Bounds on the addition energy of a 12-site piece of the triangular lattice in the Hubbard model

The sites, with one orbital each, lie on a triangular grid:

   1   2   3   4
 5       6       7
   8   9  10  11
        12

The 16 nearest-neighbour bonds are 1–2–3–4, 8–9–10–11, 1–5, 2–6, 3–6, 4–7, 5–8, 6–9, 6–10, 7–11, 9–12 and 10–12. The Hamiltonian is H = −t Σ hᵢⱼ + Σ εᵢnᵢ + U Σ nᵢ↑nᵢ↓, where hᵢⱼ = Σσ (c†ᵢσ cⱼσ + h.c.) hops along a bond. Here t = 1 and U = 6, so energies are in units of t. The site energy εᵢ is 1 on site 12, and 0 elsewhere.

E(N) is the lowest energy of this finite lattice model with N electrons and any spin. We bound Δ = E(11) + E(9) − 2E(10).

Bounds are rounded outwards (lower ones down, upper ones up). Differences and percentages come from the printed numbers.

The one-electron levels are −3.0315, −1.8499, −1.6180, −1.2640, −0.6180, 0.3275, 0.6180, 1, 1.4646, 1.6180, 2 and 2.3533, so 10 free electrons close a shell below a gap of 0.9455. Site by site, the frontier orbitals are (0.43, 0.26, −0.26, −0.43, 0, 0, 0, −0.43, −0.26, 0.26, 0.43, 0) at −0.6180 and (0.41, −0.11, −0.11, 0.41, −0.02, −0.26, −0.02, −0.40, 0.15, 0.15, −0.40, 0.46) at 0.3275.

energy | N = 9 | N = 10 | N = 11 | second difference
free electrons | −16.1448 | −16.7628 | −16.4353 | 0.9455
least interaction energy | 0 | 0 | 0 | 0
best determinant found (upper bounds) | −7.876 | −7.056 | −5.431 | 0.805
Lanczos vector (upper bounds) | −10.130 | −8.985 | −7.173 | 0.667

The Lanczos vectors have spins 1/2, 0 and 1/2. To prove Δ > 0, lower bounds on E(9) and E(11) must add up to more than 2×(−8.985) = −17.970. For each N we minimize ⟨H⟩ over moments for which ⟨A†B⟩ is a positive semidefinite matrix and ⟨A†(Σnᵢ − N)⟩ = 0, averaging over the symmetry (1↔4, 2↔3, 5↔7, 8↔11, 9↔10), and verify the dual solution in interval arithmetic. For N = 9 and 11 every multiplet has a member with total Sᶻ = ½, so that is fixed too. Rung 0 draws A and B from 1, cᵢσ, nᵢ, nᵢ↑nᵢ↓, cᵢ↑cᵢ↓ and the spins Sᵢ, and each later rung adds a family, all together with adjoints, spin-rotated images and i ↔ j.

rung | added | most moments | seconds | E(9) ≥ | E(10) ≥ | E(11) ≥ | Δ ≥ | Δ ≤
0 | – | 474 | 0.3 | −16.145 | −16.763 | −16.332 | −14.507 | 16.223
1 | nᵢ↓cᵢ↑ on the 12 sites | 680 | 0.6 | −11.670 | −10.580 | −8.927 | −2.627 | 3.857
2 | Sᶻᵢcⱼ↑ + S⁻ᵢcⱼ↓ on the 16 bonds | 1813 | 7.9 | −10.757 | −9.710 | −8.011 | −0.798 | 2.117
3 | c†ᵢσ cⱼσ′ and cᵢσ cⱼσ′ on the 16 bonds | 3403 | 44 | −10.729 | −9.669 | −7.958 | −0.717 | 2.035

No rung decides the sign of Δ, which the trial states put at 0.667. The last brackets on the three energies are 0.599, 0.684 and 0.785 wide, which makes that on Δ 2.752 wide, or 413% of the trial states' |Δ|.

Rung 2 gives these bounds when it is told less about the sector.

rung 2 with | E(9) ≥ | E(10) ≥ | E(11) ≥ | Δ ≥ | Δ ≤
no condition on Sᶻ | −10.814 | −9.710 | −8.058 | −0.902 | 2.117
only ⟨Σnᵢ⟩ = N | −10.814 | −9.710 | −8.059 | −0.903 | 2.117

These are some of the last rung's uncertified moments, with the symmetry-averaged trial states' in brackets.

moment | N = 9 | N = 10 | N = 11
⟨n₁⟩ | 0.818 (0.815) | 0.910 (0.937) | 0.959 (0.976)
⟨n₂⟩ | 0.746 (0.739) | 0.822 (0.808) | 0.910 (0.919)
⟨n₅⟩ | 0.834 (0.856) | 0.916 (0.945) | 0.955 (0.963)
⟨n₆⟩ | 0.706 (0.698) | 0.769 (0.736) | 0.872 (0.864)
⟨n₈⟩ | 0.826 (0.826) | 0.910 (0.934) | 0.953 (0.961)
⟨n₉⟩ | 0.715 (0.709) | 0.778 (0.764) | 0.867 (0.827)
⟨n₁₂⟩ | 0.418 (0.414) | 0.558 (0.490) | 0.840 (0.842)
Σ⟨nᵢ↑nᵢ↓⟩ | 0.416 (0.485) | 0.531 (0.595) | 0.638 (0.704)

Around other electron numbers, rung 2 gives:

N | E(N) ≥ | E(N) ≤ | Δ ≥ | trial Δ | Δ ≤
6 | −11.037 | −10.576 | – | – | –
7 | −11.407 | −10.864 | −0.694 | 0.301 | 1.387
8 | −11.385 | −10.851 | −0.462 | 0.708 | 1.776
9 | −10.757 | −10.130 | −0.835 | 0.424 | 1.678
10 | −9.710 | −8.985 | −0.798 | 0.667 | 2.117
11 | −8.011 | −7.173 | −1.029 | 0.496 | 2.172
12 | −5.665 | −4.865 | 0.206 | 2.115 | 3.715
13 | −1.513 | −0.442 | −1.405 | 0.485 | 2.627
14 | 3.376 | 4.466 | – | – | –